A sum of squares for six Majorana fermions with six couplings

The γᵢ are Hermitian, with γᵢγⱼ + γⱼγᵢ = 2δᵢⱼ, and act on 8 states, of both fermion parities. A string is a Hermitian product such as iγ₁γ₂, and squares to 1. Enclose the lowest eigenvalue E₀ of
  (a) H = −γ₁γ₂γ₄γ₅ − γ₁γ₂γ₅γ₆ − γ₁γ₃γ₅γ₆ − γ₂γ₃γ₄γ₆ + γ₂γ₃γ₅γ₆ − γ₂γ₄γ₅γ₆
  (b) H = −γ₁γ₂γ₄γ₅ + 2γ₁γ₂γ₅γ₆ − 2γ₁γ₃γ₅γ₆ + 2γ₂γ₃γ₄γ₆ − γ₂γ₃γ₅γ₆ − 4γ₂γ₄γ₅γ₆
  (c) H = −3γ₁γ₂γ₄γ₅ + γ₁γ₂γ₅γ₆ − 2γ₁γ₃γ₅γ₆ − 2γ₂γ₃γ₄γ₆ − γ₂γ₃γ₅γ₆ + 3γ₂γ₄γ₅γ₆

Bounds are rounded outwards (lower ones down, upper ones up). Unless stated otherwise, percentages come from the rounded numbers as printed.

(a) Giving each term its own lowest eigenvalue, E₀ ≥ −6. The aim is to write the energy as a constant plus squares A†A, whose means cannot be negative. Take
  A₁ = 1 − γ₁γ₂γ₄γ₅ − γ₁γ₃γ₅γ₆ − γ₂γ₃γ₄γ₆
    A₁² = 4 − 4γ₁γ₂γ₄γ₅ − 4γ₁γ₃γ₅γ₆ − 4γ₂γ₃γ₄γ₆
  A₂ = 3γ₁ − 3γ₄ + 3γ₃ − 5γ₂γ₅γ₆
    A₂†A₂ = 52 − 30γ₁γ₂γ₅γ₆ − 30γ₂γ₄γ₅γ₆ + 30γ₂γ₃γ₅γ₆
Let W = 15A₁² + 2A₂†A₂, and compare it with the energy term by term:
operator | coefficient in W | in 60H
γ₁γ₂γ₄γ₅ | 15·(−4) = −60 | −60
γ₁γ₂γ₅γ₆ | 2·(−30) = −60 | −60
γ₁γ₃γ₅γ₆ | 15·(−4) = −60 | −60
γ₂γ₃γ₄γ₆ | 15·(−4) = −60 | −60
γ₂γ₃γ₅γ₆ | 2·30 = 60 | 60
γ₂γ₄γ₅γ₆ | 2·(−30) = −60 | −60
1 | 15·4 + 2·52 = 164 | 0
So 60H = W − 164. As ⟨W⟩ ≥ 0, E₀ ≥ −41/15 ≥ −2.7334.

For an upper bound, start from the uniform mixture with γ₁γ₂γ₄γ₅ = 1, γ₂γ₃γ₅γ₆ = −1. With c = cos θ and s = sin θ, U = exp(iθG/2) has U†PU = cP + i·sPG if P anticommutes with G. Apply U in turn for
  G = iγ₄γ₆, c₁ = 15/17, s₁ = −8/17
  G = iγ₁γ₆, c₂ = 15/17, s₂ = −8/17
Only products of the fixed strings have nonzero means in the starting state, so ⟨γ₁γ₂γ₄γ₅⟩ = c₁c₂ = 225/289, ⟨γ₁γ₂γ₅γ₆⟩ = −s₁ = 8/17, ⟨γ₁γ₃γ₅γ₆⟩ = ⟨γ₂γ₃γ₄γ₆⟩ = 0, ⟨γ₂γ₃γ₅γ₆⟩ = −c₁c₂ = −225/289, ⟨γ₂γ₄γ₅γ₆⟩ = −c₁s₂ = 120/289. This gives ⟨H⟩ = −225/289 − 8/17 − 225/289 − 120/289 = −706/289 ≤ −2.4429.

Hence −2.7334 ≤ E₀ ≤ −2.4429, a gap of 12% of the trial energy's depth below the spectrum's mean (at 0). Numerically (uncertified) E₀ ≈ −2.7321, so the upper bound has over 99% of the slack. Of the unrounded lower bound's slack in the ground state, in shares rounded to add up, the squares in turn hold 0%, 100%.

(b) Term by term, E₀ ≥ −12. Take
  A₁ = 2 + 6γ₁γ₂γ₅γ₆ + γ₁γ₃ + 4γ₁γ₄ − γ₄γ₆ + 2γ₁γ₃γ₄γ₅
    A₁†A₁ = 62 + 24γ₁γ₂γ₅γ₆ + 8γ₁γ₃γ₄γ₅ − 12γ₂γ₃γ₅γ₆ − 48γ₂γ₄γ₅γ₆ − 12γ₁γ₂γ₄γ₅ + 24γ₂γ₃γ₄γ₆ + 2γ₁γ₃γ₄γ₆ + 4γ₁γ₃γ₅γ₆
  A₂ = 10 − 9γ₁γ₃γ₅γ₆ − γ₄γ₅ − 3γ₁γ₃γ₄γ₅
    A₂†A₂ = 191 − 180γ₁γ₃γ₅γ₆ − 60γ₁γ₃γ₄γ₅ − 18γ₁γ₃γ₄γ₆
Let W = 15A₁†A₁ + 2A₂†A₂:
operator | in W | in 180H
γ₁γ₂γ₄γ₅ | 15·(−12) = −180 | −180
γ₁γ₂γ₅γ₆ | 15·24 = 360 | 360
γ₁γ₃γ₅γ₆ | 15·4 + 2·(−180) = −300 | −360
γ₂γ₃γ₄γ₆ | 15·24 = 360 | 360
γ₂γ₃γ₅γ₆ | 15·(−12) = −180 | −180
γ₂γ₄γ₅γ₆ | 15·(−48) = −720 | −720
γ₁γ₃γ₄γ₅ | 15·8 + 2·(−60) = 0 | 0
γ₁γ₃γ₄γ₆ | 15·2 + 2·(−18) = −6 | 0
1 | 15·62 + 2·191 = 1312 | 0
So 180H = W − 1312 − 60γ₁γ₃γ₅γ₆ + 6γ₁γ₃γ₄γ₆. As ⟨W⟩ ≥ 0 and no string's mean exceeds 1 in size, E₀ ≥ (−1312 − 60 − 6)/180 = −689/90 ≥ −7.6556.

For an upper bound, start from the uniform mixture with γ₁γ₃γ₅γ₆ = γ₂γ₄γ₅γ₆ = 1. Apply U in turn for
  G = iγ₁γ₆, c₁ = 4/5, s₁ = 3/5
  G = iγ₂γ₃, c₂ = 24/25, s₂ = 7/25
Then ⟨γ₁γ₂γ₄γ₅⟩ = s₁c₂ = 72/125, ⟨γ₁γ₂γ₅γ₆⟩ = −s₂ = −7/25, ⟨γ₁γ₃γ₅γ₆⟩ = c₂ = 24/25, ⟨γ₂γ₃γ₄γ₆⟩ = −s₁ = −3/5, ⟨γ₂γ₃γ₅γ₆⟩ = 0, ⟨γ₂γ₄γ₅γ₆⟩ = c₁c₂ = 96/125. This gives ⟨H⟩ = −72/125 + 2·(−7/25) − 2·(24/25) + 2·(−3/5) − 4·(96/125) = −7.328.

Hence −7.6556 ≤ E₀ ≤ −7.328, a gap of 4.5% of the trial energy's depth below the spectrum's mean (at 0). Numerically E₀ ≈ −7.4610, so the lower bound has 59% of the slack. The squares hold 38%, 26%, and the leftover terms 36%.

(c) Term by term, E₀ ≥ −12. Take
  A₁ = 3 − 3γ₁γ₂γ₄γ₅ − 3γ₁γ₃γ₅γ₆ − 3γ₂γ₃γ₄γ₆ − γ₁γ₂
    A₁†A₁ = 37 − 36γ₁γ₂γ₄γ₅ − 36γ₁γ₃γ₅γ₆ − 36γ₂γ₃γ₄γ₆ + 6γ₂γ₃γ₅γ₆ − 6γ₁γ₃γ₄γ₆
  A₂ = 9 + 12γ₂γ₄γ₅γ₆ + 3γ₁γ₄ + 4γ₃γ₄ − 3γ₁γ₆
    A₂†A₂ = 259 + 216γ₂γ₄γ₅γ₆ + 72γ₁γ₂γ₅γ₆ − 96γ₂γ₃γ₅γ₆ − 72γ₁γ₂γ₄γ₅ + 24γ₁γ₃γ₄γ₆
Let W = 4A₁†A₁ + A₂†A₂:
operator | in W | in 72H
γ₁γ₂γ₄γ₅ | 4·(−36) − 72 = −216 | −216
γ₁γ₂γ₅γ₆ | 72 | 72
γ₁γ₃γ₅γ₆ | 4·(−36) = −144 | −144
γ₂γ₃γ₄γ₆ | 4·(−36) = −144 | −144
γ₂γ₃γ₅γ₆ | 4·6 − 96 = −72 | −72
γ₂γ₄γ₅γ₆ | 216 | 216
γ₁γ₃γ₄γ₆ | 4·(−6) + 24 = 0 | 0
1 | 4·37 + 259 = 407 | 0
So 72H = W − 407. Thus E₀ ≥ −407/72 ≥ −5.6528.

For an upper bound, start from the uniform mixture with γ₁γ₃γ₅γ₆ = 1, γ₂γ₄γ₅γ₆ = −1. Apply U in turn for
  G = iγ₁γ₆, c₁ = 24/25, s₁ = −7/25
  G = iγ₁γ₂, c₂ = 40/41, s₂ = 9/41
  G = iγ₁γ₄, c₃ = 40/41, s₃ = 9/41
Then ⟨γ₁γ₂γ₄γ₅⟩ = −s₁ = 7/25, ⟨γ₁γ₂γ₅γ₆⟩ = −c₁c₂s₃ = −1728/8405, ⟨γ₁γ₃γ₅γ₆⟩ = c₂c₃ = 1600/1681, ⟨γ₂γ₃γ₄γ₆⟩ = s₁c₂c₃ = −448/1681, ⟨γ₂γ₃γ₅γ₆⟩ = s₂ = 9/41, ⟨γ₂γ₄γ₅γ₆⟩ = −c₁c₂c₃ = −1536/1681. This gives ⟨H⟩ = −3·(7/25) − 1728/8405 − 2·(1600/1681) − 2·(−448/1681) − 9/41 + 3·(−1536/1681) ≤ −5.3769.

Hence −5.6528 ≤ E₀ ≤ −5.3769, a gap of 5.1% of the trial energy's depth below the spectrum's mean (at 0). Numerically E₀ ≈ −5.5948, so the upper bound has 79% of the slack. The squares hold 70%, 30%.